Free energy of the ternary alloy on the square lattice

The infinite square lattice has a site at each integer (x,y). Bonds join sites that differ by (1,0) or (0,1). Each site holds an atom a, b or c, at equal chemical potentials. aᵢ is 1 if site i holds a, [ab]ᵢⱼ is 1 if the two sites hold one a and one b, both are otherwise 0, and so on. The Boltzmann weight has a factor (1/8)^([ab]ᵢⱼ) · (1/2)^([ac]ᵢⱼ − [bc]ᵢⱼ) for each bond. Bound κ = lim Z^(1/N), where Z sums these weights on a rectangle of N sites with free boundaries. The free energy per site is −kT ln κ.

Bounds are rounded outwards (lower ones down, upper ones up), and the gaps between them come from the printed numbers.

Let λₙ and μₙ be the growth factors of Z per row on an open strip and on a cylinder, with rows of n sites. Building Z column by column instead uses a matrix S that is symmetric, because the weights are mirror symmetric. Rayleigh's principle for S, with half of a strip as trial vector, gives κ^(n−m) ≥ λₙ/λₘ for odd m < n, and tr Sⁿ gives κⁿ ≤ μₙ for even n (Calkin–Wilf).

Each growth factor is the top eigenvalue of a transfer matrix T. Rows equivalent under spatial symmetry form one class. Entry (i, j) sums the weights of all rows of class j that can follow one of class i.

Strip of 1, on a, b, c: 8T = [8 1 4; 1 8 16; 4 16 8] has the characteristic factor x³ − 24x² − 81x + 1544, so λ₁ ≈ 3.0940.
Strip of 2, on aa, ab, ac, bb, bc, cc: 512T = [512 16 256 8 128 128; 64 65 528 64 768 512; 256 132 320 128 1152 256; 8 16 128 512 4096 2048; 32 48 288 1024 5120 1024; 128 128 256 2048 4096 512] maps (13, 55, 62, 248, 271, 250) to (92080, 389143, 438364, 1757912, 1918384, 1770496), so 438364/62 ≤ 512λ₂ ≤ 1757912/248. Numerically, λ₂ ≈ 13.829.
Cylinder of 2, joined both ways round, on aa, ab, ac, bb, bc, cc: 4096T = [4096 16 1024 64 2048 1024; 512 65 2112 512 12288 4096; 2048 132 1280 1024 18432 2048; 64 16 512 4096 65536 16384; 256 48 1152 8192 81920 8192; 1024 128 1024 16384 65536 4096] maps (5, 25, 32, 124, 143, 124) to (481424, 2400345, 3071204, 11928272, 13785520, 11952256), so 3071204/32 ≤ 4096μ₂ ≤ 13785520/143. Numerically, μ₂ ≈ 23.531.

Each eigenvalue lies between a Rayleigh quotient and the largest ratio (Tv)ᵢ/vᵢ of a positive vector (Collatz–Wielandt), and what follows uses those enclosures unrounded, or the exact values. The table takes the best m, and gives the least gap so far in ln κ over the estimated entropy, Δ ≈ 0.53 per site.
n | m | κ ≥ | κ ≤ | gap/Δ | time
2 | 1 | 4.4696 | 4.8509 | 15% | <0.01 s
3 | 1 | 4.5219 | – | 13% | <0.01 s
4 | 3 | 4.5775 | 4.6139 | 1.5% | <0.01 s
5 | 3 | 4.5777 | – | 1.5% | <0.01 s
6 | 5 | 4.5781 | 4.5864 | 0.34% | <0.01 s
7 | 5 | 4.5781 | – | 0.34% | <0.01 s
8 | 7 | 4.5781 | 4.5805 | 0.099% | 0.1 s
9 | 7 | 4.5781 | – | 0.099% | 0.09 s
10 | 9 | 4.57816 | 4.57890 | 0.030% | 1 s
11 | 9 | 4.57816 | – | 0.030% | 0.9 s
12 | 11 | 4.57816 | 4.57841 | 0.010% | 13 s

Parity matters here: μ₃^(1/3) = 4.475 is below κ. The trial vector may also weight the states a, b, c along each side of the strip: (1, 3, 3) lifts √(λ₃/λ₁) from 4.5219 to 4.5704.

Altogether 1.521297 ≤ ln κ ≤ 1.521352. With all weights raised to the powers 1 ∓ 0.02, μ₁₂ gives κ ≤ 4.48923 and κ ≤ 4.67031. As ln κ is convex in that power, chords to κ ≥ 4.57816 bound its slope, the mean log weight per site: 0.980 ≤ ⟨ln w⟩ ≤ 0.997. So the entropy has 0.524 ≤ ln κ − ⟨ln w⟩ ≤ 0.542.